Glauber dynamics of the hard-core gas on the honeycomb lattice

Every site of the honeycomb lattice (each site has 3 neighbours) has a particle (●) or none (○). A configuration's weight has a factor 0 per bond with both ends occupied and 1/4 per particle. At rate 1 each site is redrawn given the rest. Bound the generator's least nonzero decay rate Δ, for all large periodic systems whose sides are multiples of 6 cells.

All bounds and ranges are rounded outwards (lower limits down, upper ones up). The percentage width comes from the printed bounds.

Dobrushin's bound. A one-site difference between two coupled copies heals at rate 1. It spreads to a neighbour no faster than its influence, the total variation by which it changes that neighbour's law. So Δ ≥ 1 − Σ influence. Throughout, outside neighbours are treated as independent, even if shared or adjacent, which only adds cases. A site's law, as one neighbour (the partner) changes, with one row for each value of its odds:
other neighbours | odds ●:○ without the partner | P(●) if the partner is ●, ○ | influence
●● | 0:1 | 0, 0 | 0
○○ | 1:4 | 0, 1/5 | 1/5
Here 1 − (3·1/5) gives Δ ≥ 2/5.

Pairs. Minus the generator is a sum H of projectors hₓ = 1 − (conditional average over site x), which commute unless adjacent, so H² ≥ H + Σ{h,h′} over bonds. Also {h,h′} ≥ −c(h + h′), with c the two sites' maximal correlation given the rest. The largest distinct values:
their odds without each other | joint weights | c²
1:4, 1:4 | [[0,1], [1,4]] | 1²/(1·5·1·5) = 1/25
So the largest c equals the largest influence, and this gains nothing on Dobrushin.

Clusters. A semidefinite program shares the products in H² among the bonds and the connected sets of k sites, so that each set's Σb{h,h′} + Σah is ≥ 0 for every boundary. Then Δ ≥ 1 − Σa, summed over the sets that contain a site.
k | shapes | boundary cases | Δ ≥ (each a constant) | Δ ≥ (each a depends on the neighbours) | unknowns in the latter | seconds
2 | 1 | 2 | 0.399 | 0.399 | 1 | 0.01
3 | 1 | 7 | 0.460 | 0.460 | 5 | 0.01
4 | 2 | 15 | 0.510 | 0.510 | 11 | 0.03
5 | 2 | 33 | 0.528 | 0.528 | 21 | 0.09
Without the positive products of non-neighbours, k = 5 gives 0.432.

Upper bound. Δ ≤ ⟨H²⟩/⟨H⟩ for any test function. Take Σεₓuₓ, with u = 1, 0 on ●, ○ and ε alternating in sign. With dₓ = hₓuₓ, the ratio is 1 + 2Σ_bonds Re(ε*ε′)⟨dd′⟩/Σ_sites |ε|²⟨d²⟩. Each average lies between its extremes over all boundary conditions of a surrounding patch:
patch | ⟨d²⟩ | ⟨dd′⟩ | Δ ≤
6 sites (0.01 s) | 0.09 to 0.142 | 0.0124 to 0.0267 | 0.739
10 sites (0.01 s) | 0.09 to 0.111 | 0.0124 to 0.0236 | 0.665
14 sites (0.02 s) | 0.093 to 0.111 | 0.0124 to 0.0159 | 0.665
20 sites (0.3 s) | 0.104 to 0.111 | 0.0136 to 0.0159 | 0.633
Per cell, the last is 1 + (−6·0.0136)/(2·0.111). So 0.528 ≤ Δ ≤ 0.633, a width of 17% of the upper bound.